Closed-form bounds for a 14-site piece of the square lattice in the Hubbard model

The sites, with one orbital each, lie on a square grid:

 1   2
 3   4   5   6   7   8
 9  10  11      12  13  14

The 17 nearest-neighbour bonds are 1–2, 3–4–5–6–7–8, 9–10–11, 12–13–14, 1–3, 2–4, 3–9, 4–10, 5–11, 7–12 and 8–13. The Hamiltonian is H = −t Σ hᵢⱼ + U Σ nᵢ↑nᵢ↓, where hᵢⱼ = Σσ (c†ᵢσ cⱼσ + h.c.) hops along a bond. Here t = 1 and U = 1, so energies are in units of t.

We bracket E₀, the lowest energy of this finite lattice model with 14 electrons, from the bond graph and its spectrum. Working figures are rounded, while bounds come from interval arithmetic.

Bounds are rounded outwards (lower ones down, upper ones up), and working figures to the nearest. Gaps and percentages come from the printed bounds, and a percentage after “at least” is rounded down.

The graph is bipartite, with the eight sites 1, 4, 6, 8, 9, 11, 12 and 14 on one sublattice and six on the other, so by Lieb's theorem the ground state has spin 1. Its adjacency matrix A has two zero eigenvalues, and the others are ±x, where y = x² solves y⁶ − 17y⁵ + 100y⁴ − 248y³ + 261y² − 99y + 6 = 0. So x = 2.7250, 2.2525, 1.5569, 1.1584, 0.8130 and 0.2722. Dropping the repulsion gives E₀ ≥ −2Σx ≥ −17.556.

Langer and Mattis's bound splits H − 3.5 by spin, into two copies of Tσ + 0.25Σsᵢ(nᵢσ − ½), where Tσ is one spin's hopping and sᵢ = 2nᵢ,−σ − 1 = ±1 is conserved. With s the diagonal matrix of those signs, each is at least −½tr√(A² + 0.0625 − 0.25(As + sA)). Changing sign on one sublattice reverses only the last term, so by concavity it can be dropped:
E₀ ≥ 3.5 − tr√(A² + 0.0625) ≈ 3.5 − 2(2.7364 + 2.2663 + 1.5768 + 1.1851 + 0.8506 + 0.3696) − 2×0.25 = −14.9696, and the certified bound is E₀ ≥ −14.970.

Counting closed walks avoids the eigenvalues. From tr A² = 34, Jensen's inequality gives E₀ ≥ 3.5 − 14√(17/7 + 0.0625) ≥ −18.597. The graph has 17 bonds, 28 two-bond paths, 44 three-bond paths, nine three-armed stars, four 4-cycles, 13 tailed 4-cycles and two 6-cycles, so tr A⁴ = 2×17 + 4×28 + 8×4 = 178 and tr A⁶ = 2×17 + 12×28 + 6×44 + 12×9 + 48×4 + 12×13 + 12×2 = 1114. The Gauss rule with these moments of y = x² has nodes at the roots of 167y² − 1193y + 774, 0.7217 and 6.4220, with weights 9.8079 and 4.1921. It can only overestimate √(y + 0.0625), whose fourth derivative is negative, so E₀ ≥ −15.861, which recovers 75% of the 3.627 that Jensen lost.

For upper bounds, let the two spins fill the negative levels of −A with opposite staggered potentials ±Δ. At Δ = 0.1, with ω = √(x² + Δ²), each eigenvalue ±x contributes −x²/ω to the hopping energy and Δ/ω to the total staggered moment.

x | eigenvalues | ω | x²/ω | Δ/ω
2.7250 | 2 | 2.7268 | 2.7232 | 0.0367
2.2525 | 2 | 2.2547 | 2.2503 | 0.0444
1.5569 | 2 | 1.5601 | 1.5537 | 0.0641
1.1584 | 2 | 1.1627 | 1.1541 | 0.0860
0.8130 | 2 | 0.8191 | 0.8069 | 0.1221
0.2722 | 2 | 0.2900 | 0.2555 | 0.3448
0.0000 | 2 | 0.1000 | 0.0000 | 1.0000

The hopping energy is −17.4874, and the moment per site is m = 0.24259. Each site's double occupancy is (1 − mᵢ²)/4, and uneven moments only lower the total, so this spin-density wave's repulsion is at most 3.5(1 − m²) ≈ 3.2940, and E₀ ≤ −14.193. A self-consistent unrestricted determinant reaches −14.294, with |n↑ − n↓| = 0.56 (8, 12), 0.40 (11), 0.39 (1), 0.38 (4), 0.13 (2, 14), 0.11 (3, 10), 0.09 (6, 7), 0.08 (5), 0.06 (9) and 0.05 (13) on the sites in brackets.

A product of singlets puts the two-electron ground state on 2–4, 3–9, 5–6, 7–12, 10–11 and 13–14 (0.5 − √4.25 = −1.5616 each), and leaves one electron on each of sites 1 and 8. The other 11 bonds average to zero, so E₀ ≤ −9.369.

With the unrestricted determinant, −14.970 ≤ E₀ ≤ −14.294, a gap of 4.7% of that state's binding energy from separate sites. A matrix-product state of bond dimension 200 reaches −14.517, so at least 32% of that gap is on the upper side. Redoing the closed-form constructions at other U gives:

U | E₀ ≥ | ≤ spin-density wave | ≤ product of singlets | gap to the best of these
0.5 | −16.166 | −15.853 | −10.593 | 2.0%
2 | −12.997 | −11.246 | −7.416 | 16%
4 | −10.146 | −7.340 | −4.970 | 38%
8 | −6.832 | −4.076 | −2.832 | 68%
16 | −3.957 | −2.102 | −1.477 | 88%